Four spinless fermions in a tilted lattice of three wells, in one dimension

Four spinless fermions (ħ = m = 1) move in the continuum between hard walls at x = ±3, in the potential v(x) = −2 cos(πx) + 0.05x. They have the softened dipolar repulsion w(r) = 0.5/(r² + 0.5625)^(3/2). E is the lowest level, and E′ the second level.

Bounds, including those on w, one-particle levels and Onsager's cost, are rounded outwards (lower ones down, upper ones up). Gaps come from the printed numbers.

The lowest one-particle levels are:
orbital | free wavenumber | energy to first order in v | certified at least
1 | (1/6)π | 0.137 + 0 | −0.294
2 | (1/3)π | 0.548 + 0 | −0.049
3 | (1/2)π | 1.234 − 1.000 | 0.172
4 | (2/3)π | 2.193 + 0 | 2.560
5 | (5/6)π | 3.427 + 0 | 3.612
6 | π | 4.935 + 0 | 4.868
Dropping w gives E ≥ −0.294 − 0.049 + 0.172 + 2.560 = 2.389, and w ≥ w(6) ≥ 0.002 for each of six pairs raises that to 2.401.

Onsager: w is positive definite, so the four particles with countercharges 0.9, 0.8, 0.8 and 0.9 at −2, −0.5, 0.5 and 2 have energy ≥ 0, self-terms included. In place of their repulsion, v gains 0.9w(|x + 2|) + 0.8w(|x + 0.5|) + 0.8w(|x − 0.5|) + 0.9w(|x − 2|), at a cost of ½(4 + 0.9² + 0.8² + 0.8² + 0.9²)w(0) + 0.64w(1) + 1.44w(1.5) + 1.44w(2.5) + 0.81w(4) ≤ 4.452. The new levels give E ≥ 0.786 + 0.982 + 1.257 + 3.566 − 4.452 = 2.139, worse than dropping w.

A preliminary trial state gives E ≤ 3.15. Bazley's inequality w ≥ P[P(w + c)⁻¹P]⁻¹P − c holds for any projection P and shift c > 0. If P keeps the orbital products with energy under the cutoff 3.15 + 6c, all others stay at or above 3.15, and a finite matrix gives the bound. Projected singly, the pairs in the orbitals (1,2,3,4), even or odd under exchange, would trade means for harmonic means:
pair | number | ⟨w⟩ | 1/⟨1/(w + 0.02)⟩ − 0.02
(1,2) odd | 1 | 0.292 − 0.227 ≈ 0.065 | 0.033
(1,3) odd | 1 | 0.228 − 0.155 ≈ 0.073 | 0.039
(1,4) odd | 1 | 0.336 − 0.119 ≈ 0.217 | 0.084
(2,3) odd | 1 | 0.250 − 0.202 ≈ 0.048 | 0.019
(2,4) odd | 1 | 0.240 − 0.067 ≈ 0.173 | 0.049
(3,4) odd | 1 | 0.236 − 0.050 ≈ 0.186 | 0.046
First order is about 2.389 + 0.065 + 0.073 + 0.217 + 0.048 + 0.173 + 0.186 ≈ 3.151. The cutoff 3.27 keeps one state and gives 2.770. The best trial state's main configurations in the first eight orbitals have these uncertified weights.
orbitals | energy | in that matrix's lowest state | in the best trial state
(1,2,3,4) | −0.294 − 0.049 + 0.172 + 2.560 = 2.389 | 1.0000 | 0.9978
(1,2,4,5) | −0.294 − 0.049 + 2.560 + 3.612 = 5.829 | left out | 0.0010
(1,3,4,6) | −0.294 + 0.172 + 2.560 + 4.868 = 7.306 | left out | 0.0002
all others | – | under 0.0005 | 0.0010

Rayleigh–Ritz gives upper bounds, and gaps are relative to w's effect, 0.752.
c | cutoff | states | lower | upper | gap | time
0.02 | 3.27 | 1 | 2.77 | 3.16 | 52% | 50 ms
0.3 | 4.95 | 3 | 3.01 | 3.16 | 20% | 80 ms
0.7 | 7.35 | 9 | 3.094 | 3.147 | 7.0% | 70 ms
1.5 | 12.15 | 31 | 3.130 | 3.143 | 1.7% | 80 ms
3 | 21.15 | 122 | 3.1395 | 3.1413 | 0.24% | 0.12 s
7 | 45.15 | 742 | 3.140953 | 3.141003 | 0.0066% | 0.55 s
At the fixed cutoff 21.15, c = 0.15 gives 3.1309, c = 1.5 gives 3.1383, c = 3 gives 3.1395 and c = 3.3 gives only the omitted states' 21.15 − 6 × 3.3 = 1.35. Altogether 3.140953 ≤ E ≤ 3.141003.

The same method encloses the other states.
state | bound without w | main orbitals and weight | lower | upper | minus E
second level | 3.441 | (1,2,3,5), over 99% | 4.204374 | 4.204448 | [1.063371, 1.063495]
third level | 4.697 | (1,2,3,6), over 99% | 5.502537 | 5.502627 | [2.361534, 2.361674]

Other repulsions give:
w | E | E′ − E
0.05/(r² + 0.5625)^(3/2) | [2.46646, 2.46648] | [1.05343, 1.05346]
0.125/(r² + 0.5625)^(3/2) | [2.58013, 2.58016] | [1.05498, 1.05504]
0.25/(r² + 0.5625)^(3/2) | [2.76841, 2.76850] | [1.05761, 1.05780]
0.75/(r² + 0.5625)^(3/2) | [3.50781, 3.50825] | [1.06908, 1.07008]